Where are the electrons of Gd³⁸⁺?

Gd³⁸⁺ (iron-like gadolinium) has 26 electrons and a fixed nucleus, with H = Σᵢ(−½∇ᵢ² − 64/rᵢ) + W (continuum, nonrelativistic, atomic units), where W sums 1/rᵢⱼ over 325 pairs. Let n count the electrons within R of the nucleus. Bound ⟨n⟩ in an exact ground state, of energy E, for R = 0.032, 0.12, 0.17 and 0.37 bohr.

Bounds are rounded outwards (lower ones down, upper ones up). The gap and percentages come from the printed numbers.

The Hartree–Fock determinant [Ar] 3d⁸ ³F gives E ≤ −9868. So for any number t, a lower bound L on H + tn gives, in the ground state, t⟨n⟩ ≥ L − E ≥ L + 9868. Smearing the 26 electrons to Gaussians of width s lowers their repulsion, and their difference from a screening charge (charges q shaped like exp(−r²/a²)) has a positive Coulomb energy. Dropping that square gives Onsager's inequality W ≥ Σᵢu(rᵢ) − D, with u(r) = maxₛ[Σq erf(r/√(a² + s²))/r − 1/(√(2π)s)] and D = ΣΣqq′/√(π(a² + a′²)). That leaves independent electrons, whose lowest levels we add up. At t = 0, (q, a) = (1.9, 0.024), (6.8, 0.073), (17.1, 0.2) gives D ≤ 1883.97 (the unrounded sum of self-energies near 60.0, 253, 583 and cross terms near 190, 182, 616). At a few radii, with one term for each Gaussian and the smeared electron's self-energy last, adding the terms as rounded:

r | best s | u(r) | screened charge 64 − ru
0.01 | 0.016 | 71 + 102 + 96 − 25 = 244 | 61.6
0.02 | 0.018 | 62 + 100 + 96 − 22 = 236 | 59.3
0.05 | 0.027 | 36.1 + 86.5 + 93.7 − 14.8 = 201.5 | 53.9
0.1 | 0.043 | 18.9 + 61.5 + 87.3 − 9.3 = 158.4 | 48.2
0.2 | 0.074 | 9.5 + 33.8 + 69.7 − 5.4 = 107.6 | 42.5
0.5 | 0.21 | 3.80 + 13.58 + 33.70 − 1.90 = 49.18 | 39.4

Lower bounds on the filled levels of −½∇² − 64/r + u are 1s² −1817.30, 2s² −347.11, 2p⁶ −335.24, 3s² −122.40, 3p⁶ −117.11, 3d⁸ −107.29, so E ≥ −8146.04 − 1883.97 ≥ −10031. That gap, 163 or 1.7% of the upper bound's size, gets divided by t, so t can't be small, while a large t distorts the atom.

The term tn is a barrier of radius R for t > 0, which bounds the count from below, and a well for t < 0, which bounds it from above. The screening is refitted each time. The table has the best t tried from a round series, and, if that gives information, a smaller and a larger one.

R | t | L | count
0.032 | 300 | −9450 | ≥ 1.3
0.032 | 700 | −8742 | ≥ 1.6
0.032 | 1500 | −7597 | ≥ 1.5
0.032 | −300 | −10656 | ≤ 2.7
0.032 | −700 | −11571 | ≤ 2.5
0.032 | −1500 | −13794 | ≤ 2.7
0.12 | 70 | −9343 | ≥ 7.5
0.12 | 150 | −8622 | ≥ 8.3
0.12 | 300 | −7547 | ≥ 7.7
0.12 | −70 | −10778 | ≤ 13.0
0.12 | −150 | −11740 | ≤ 12.5
0.12 | −300 | −13912 | ≤ 13.5
0.17 | 70 | −9124 | ≥ 10.6
0.17 | 150 | −8219 | ≥ 10.9
0.17 | 300 | −6764 | ≥ 10.3
0.17 | −50 | −10780 | ≤ 18.3
0.17 | −100 | −11646 | ≤ 17.8
0.17 | −200 | −13631 | ≤ 18.9
0.37 | 20 | −9534 | ≥ 16.7
0.37 | 50 | −8826 | ≥ 20.8
0.37 | 100 | −7929 | ≥ 19.3
0.37 | −700 | −28127 | ≤ 26.1 (no information)

For the barrier of height 700 and radius 0.032, (q, a) = (1.8, 0.027), (7.3, 0.08), (16.8, 0.21) gives D ≤ 1802.37 and, per electron, the lower bounds 1s² −1327.59, 2p⁶ −314.94, 2s² −312.13, 3s² −114.95, 3p⁶ −112.11, 3d⁸ −108.45, so H + tn ≥ −6939.24 − 1802.37 ≥ −8742. Hence ⟨n⟩ ≥ (−8742 + 9868)/700 ≥ 1.6.

For the well of depth 700 and radius 0.032, (q, a) = (2.2, 0.023), (6.8, 0.066), (17, 0.2) gives D ≤ 2010.43 and, per electron, the lower bounds 1s² −2362.52, 2p⁶ −373.52, 2s² −370.13, 3s² −126.93, 3p⁶ −125.65, 3d⁸ −105.77, so H + tn ≥ −9560.34 − 2010.43 ≥ −11571. Hence ⟨n⟩ ≤ (−11571 + 9868)/(−700) ≤ 2.5.

Taking the best rows, and that the count lies between 0 and 26:

R | subshells with ⟨r⟩ < R | determinant's count | certified count | enclosed charge 64 − ⟨n⟩
0.032 | 1s | 2.0 | 1.6 to 2.5 | 61.5 to 62.4
0.12 | 1s 2s 2p | 10.1 | 8.3 to 12.5 | 51.5 to 55.7
0.17 | 1s 2s 2p | 13.8 | 10.9 to 17.8 | 46.2 to 53.1
0.37 | 1s 2s 2p 3s 3p 3d | 24.9 | 20.8 to 26.0 | 38.0 to 43.2

The intervals span 45%, 42%, 50% and 21% of the determinant's counts. On average at most 5.2 electrons lie beyond 0.37 bohr.